⁵⁵Co in the f7/2–p3/2 shell model with a surface delta force, spin 3/2

⁵⁵Co is modelled as seven protons and eight neutrons outside an inert ⁴⁰Ca core, in the finite basis of the orbits 0f7/2 and 1p3/2 at ε = 0 and 2.1 MeV. They interact only through the surface delta force −4πA δ(Ω₁₂), with all radial integrals set to 1 and A = 0.25 MeV for pairs of isospin 0 and 0.4 MeV for isospin 1. Bound E, the lowest of the 2,192 levels with spin I = 3/2.

Bounds are rounded outwards (lower ones down, upper ones up). Gaps come from the printed numbers, and each set of other percentages is rounded to sum to 100%, counting any unlisted rest.

Diagonal elements of the interaction V, in MeV:
f7/2–f7/2, J = 0…7: −1.60, −0.52, −0.38, −0.25, −0.19, −0.23, −0.09, −0.41
f7/2–p3/2, J = 2…5: −0.34, −0.38, −0.03, −0.67 (T = 0) and −0.82, 0, −0.25, 0 (T = 1)
p3/2–p3/2, J = 0…3: −0.80, −0.30, −0.16, −0.30
Between J = 0 pairs in f7/2, p3/2, V ≈ [−1.60, −1.13; −1.13, −0.80].

Average over all determinants of protons (f7/2)⁷, neutrons (f7/2)⁸. Pair counts times means of the unrounded V, isospin 0 then 1, are 31.5·(−0.3333) + 73.5·(−0.2286) for f7/2–f7/2. With Σε = 0, this centroid, taken without regard to spin, is −27.30.

H is the sum over 105 pairs of V + (ε₁ + ε₂)/14, whose lowest eigenvalues, with their (J, T), are at least −2.308 (0, 1), −1.245 (2, 1), −0.793 (5, 0) and −0.771 (3, 0). So E ≥ 105·(−2.308) ≥ −242.34. By Sasaki's bound one pair state holds at most (15 − 1)/2 = 7 pairs, so filling the multiplets gives E ≥ 21·(−2.308) + 84·(−1.245) ≥ −153.05.

Minimizing ⟨H⟩ over two-body density matrices that obey necessary conditions gives a lower bound. Coupled to good angular momentum, the matrix has 30 entries, with ⟨I²⟩ = 15/4 (which fixes the spin only on average) and ⟨T²⟩ ≥ 3/4. D, Q and G require ⟨O†O⟩ ≥ 0 for O = aa, a†a† and a†a, and T1 and T2 require ⟨O†O + OO†⟩ ≥ 0 for a†a†a† and a†a†a, in blocks labelled by the rank and isospin of O. Where a row's optimum clearly violates a block not yet imposed, one is named.
conditions | blocks, largest size | E ≥ | gap | violated eigenvalue | time
D | 12, 3 | −141.02 | 9456% | G(1, 0): −8.5 | 20 ms
DQ | 24, 3 | −65.85 | 3139% | G(1, 0): −3.5 | 30 ms
DG | 28, 4 | −33.30 | 404% | Q(3, 0): −0.11 | 40 ms
DQG | 40, 4 | −32.99 | 378% | T2(3/2, 1/2): −0.15 | 50 ms
+T1 | 58, 12 | −32.74 | 357% | T2(1/2, 1/2): −0.13 | 0.1 s
+T2 | 79, 34 | −31.41 | 245% | – | 0.3 s
From above, diagonalization (29,901 states, 8 s) gives −28.49. So −31.41 ≤ E ≤ −28.49 MeV, with the lower bound from the +T2 row, whose own certificate isn't printed. Gaps to that upper bound are shares of 1.19 MeV, the trial state's gain below the centroid.

In the trial state, the DQG certificate's squares make up its gap of 4.50 MeV (G 91%, Q 9%). Of its 16 G blocks, these matter most. Listed, from unrounded values, are the lowest eigenvalue at the DQ optimum, the MeV lost if the block is dropped, its squares' value in the trial state, and the main transitions in its leading square.
block | eigenvalue | loss | value | transitions
(3, 0) | −3.49 | 2.3 | 0.62 | 49% p3/2→f7/2, 28% f7/2→f7/2, 16% p3/2→p3/2
(2, 0) | −1.62 | 0.69 | 0.41 | 64% p3/2→f7/2, 23% f7/2→p3/2, 7% f7/2→f7/2
(5, 0) | −1.62 | 0.65 | 0.59 | 56% p3/2→f7/2, 28% f7/2→f7/2, 16% f7/2→p3/2
(2, 1) | −0.28 | 0.58 | 0.58 | 62% p3/2→f7/2, 23% f7/2→f7/2, 15% p3/2→p3/2
(3, 1) | −0.83 | 0.48 | 0.72 | 43% f7/2→f7/2, 35% p3/2→f7/2, 18% p3/2→p3/2
(1, 1) | −1.18 | 0.12 | 0.48 | 65% f7/2→f7/2, 35% p3/2→p3/2
(1, 0) | −3.49 | 0.12 | 0.18 | 100% p3/2→p3/2
(5, 1) | −0.28 | 0.022 | 0.46 | 62% p3/2→f7/2, 26% f7/2→f7/2, 12% f7/2→p3/2

The orbits' occupations (uncertified), and the number of pairs in the fullest J = 0 isotriplet:
optimum | f7/2 | p3/2 | pairs
DQ | 10.99 | 4.01 | 24.60
DQG | 12.25 | 2.75 | 4.27
+T1 | 12.24 | 2.76 | 4.22
+T2 | 13.35 | 1.65 | 3.33
diagonalization | 13.03 | 1.97 | 3.10

With ⟨H⟩ ≤ −28.49 added, the last rung proves that the lowest state has, on average, 10.75 to 14.89 nucleons in f7/2 and 0.11 to 4.25 in p3/2. So f7/2 holds at least 0.11 fewer than the 15 of simple filling.